Barta bounds for the 3dπ level of FO¹⁶⁺ at R = 0.8

An electron in ℝ³ has H = −½Δ − 9/r_A − 8/r_B in atomic units, with A and B fixed 0.8 apart. With ξ = (r_A+r_B)/0.8 and η = (r_B−r_A)/0.8, 3dπ is ρe^(iφ)f(ξ)g(η), in cylindrical ρ and φ, where f has no node and g has one node. We enclose its energy E without any integral.

Bounds are rounded outwards (lower ones down, upper ones up). Gaps come from the printed bounds.

For E = −(25/8)p², 2r_Ar_B(H−E) acts on fg as the sum of
X = −(ξ²−1)∂² − 4ξ∂ + p²(ξ²−1) − 13.6ξ and Y = −(1−η²)∂² + 4η∂ + p²(1−η²) − 0.8η.
X's lowest eigenvalue α and Y's second β grow with p and cancel at 3dπ, so α + β ≥ 0 at some p proves E ≥ −(25/8)p². Barta's inequality, applied between the nodes, keeps them within the ranges of Xf/f and Yg/g for trial functions with the right numbers of nodes. These ratios have poles unless Xf and Yg vanish at the nodes.

From below, take p = 2.283, t = (ξ−1)/(ξ+1) in [0,1), and f = (ξ+1)^(0.98) e^(−2.283ξ)h(t). Then Xf/f has the term (4.566×2.98 − 13.6)ξ ≥ 0.00668, and the rest is −6.4347 − 1.9404t − [t(1−t)²h″ + (2 − 9.172t − 1.96t²)h′]/h. Put h = exp(∫v dt) with v = 0.19. That makes the rest
−6.8147 − 0.2338t + 0.4446t² − 0.0361t³,
whose turning and end values are −6.8147 at t = 0, −6.8461 at 0.27 and −6.6400 at 1. Adding the ξ term's 0.00668, α ≥ −6.840.
Put g = (η−0.1)exp(∫v dη) with v = ℓ + (η−0.1)(0.74 − 0.03η), where ℓ ≈ 0.2020 has the least degree that makes Yg vanish at 0.1. Then Yg/g = 5.2121 − 0.8η − 5.2121η² − (1−η²)(0.7594 + 0.1302η + 0.5444η² − 0.0446η³ + 0.0009η⁴) + 4η(0.1280 + 0.743η − 0.03η²) − (−2.5604 − 0.4640η − 1.48η² + 0.06η³), the last bracket coming from differentiating the factor (η−0.1). That is
7.0131 + 0.0459η − 0.5451η² − 0.0052η³ + 0.5435η⁴ − 0.0446η⁵ + 0.0009η⁶,
whose turning and end values are 7.0163 at η = −1, 6.8538 at −0.70, 7.0141 at 0.04, 6.8992 at 0.72 and 7.0085 at 1. So β ≥ 6.853, α + β ≥ 0.013, and E ≥ −(25/8)(2.283)² ≥ −16.29. Here and below, coefficients are shown rounded, but each step and value uses the exact ones.

From above, take p = 2.25, and f = (ξ+1)^(1.02) e^(−2.25ξ)h(t). Then Xf/f has the term (4.5×3.02 − 13.6)ξ ≤ −0.01, and the rest is −6.63 − 2.060t − [t(1−t)²h″ + (2 − 8.96t − 2.04t²)h′]/h. Put h = exp(∫v dt) with v = 0.19. That makes the rest
−7.01 − 0.394t + 0.460t² − 0.036t³,
whose turning and end values are −7.010 at t = 0, −7.098 at 0.45 and −6.980 at 1. Adding the ξ term's −0.01, α ≤ −6.99.
Put g = (η−0.09)exp(∫v dη) with v = ℓ + (η−0.09)(0.72 − 0.01η), where ℓ ≈ 0.181 has the least degree that makes Yg vanish at 0.09. Then Yg/g = 5.063 − 0.8η − 5.063η² − (1−η²)(0.735 + 0.148η + 0.517η² − 0.014η³ + 0.0001η⁴) + 4η(0.117 + 0.721η − 0.01η²) − (−2.593 − 0.383η − 1.44η² + 0.02η³)
= 6.921 − 0.099η − 0.522η² + 0.103η³ + 0.517η⁴ − 0.014η⁵ + 0.0001η⁶,
whose turning and end values are 6.927 at η = −1, 6.825 at −0.73, 6.925 at −0.09, 6.753 at 0.69 and 6.906 at 1. So β ≤ 6.93, α + β ≤ −0.06, and E ≤ −(25/8)(2.25)² ≤ −15.82.

At p = 2.283, α's floor −6.840 becomes −8.37 without the coefficient 0.19. At p = 2.283, β's floor 6.853 becomes 6.50 with the node 0.1 at 0.05, 6.55 with the node 0.1 at 0.15, 3.76 without the coefficient 0.74 and 6.840 without the coefficient −0.03. Without (ξ+1)^(0.98), Xf/f would fall like −4.468ξ and give no bound.

Tuning p, the nodes and the polynomials in the two exponents, of the listed degrees in t and η, gives these bounds on E. It starts from a fit to the finite-difference results below. The slack is how far the floors lie under α and β at the true p.
degrees | lower | upper | gap/(−E) | slack under α, β | time
0, 1 | −24.2 | −12.9 | 70% | 2, 3 | 40 ms
0, 2 | −18.1 | −15.3 | 17% | 2, 0.04 | 70 ms
1, 3 | −16.24 | −15.95 | 1.8% | 0.005, 0.03 | 0.1 s
1, 4 | −16.193 | −16.094 | 0.61% | 0.005, 0.003 | 80 ms
2, 5 | −16.1840 | −16.1772 | 0.042% | 0.0007, 0.002 | 90 ms
3, 7 | −16.18021 | −16.17992 | 0.0018% | 4×10⁻⁶, 6×10⁻⁵ | 0.1 s
4, 9 | −16.1801283 | −16.1801184 | 6.1×10⁻⁵% | <10⁻⁶, 3×10⁻⁶ | 0.2 s

Finite differences, uncertified, give E ≈ −16.1801 and α = −β ≈ −6.887, with g vanishing at η ≈ 0.097.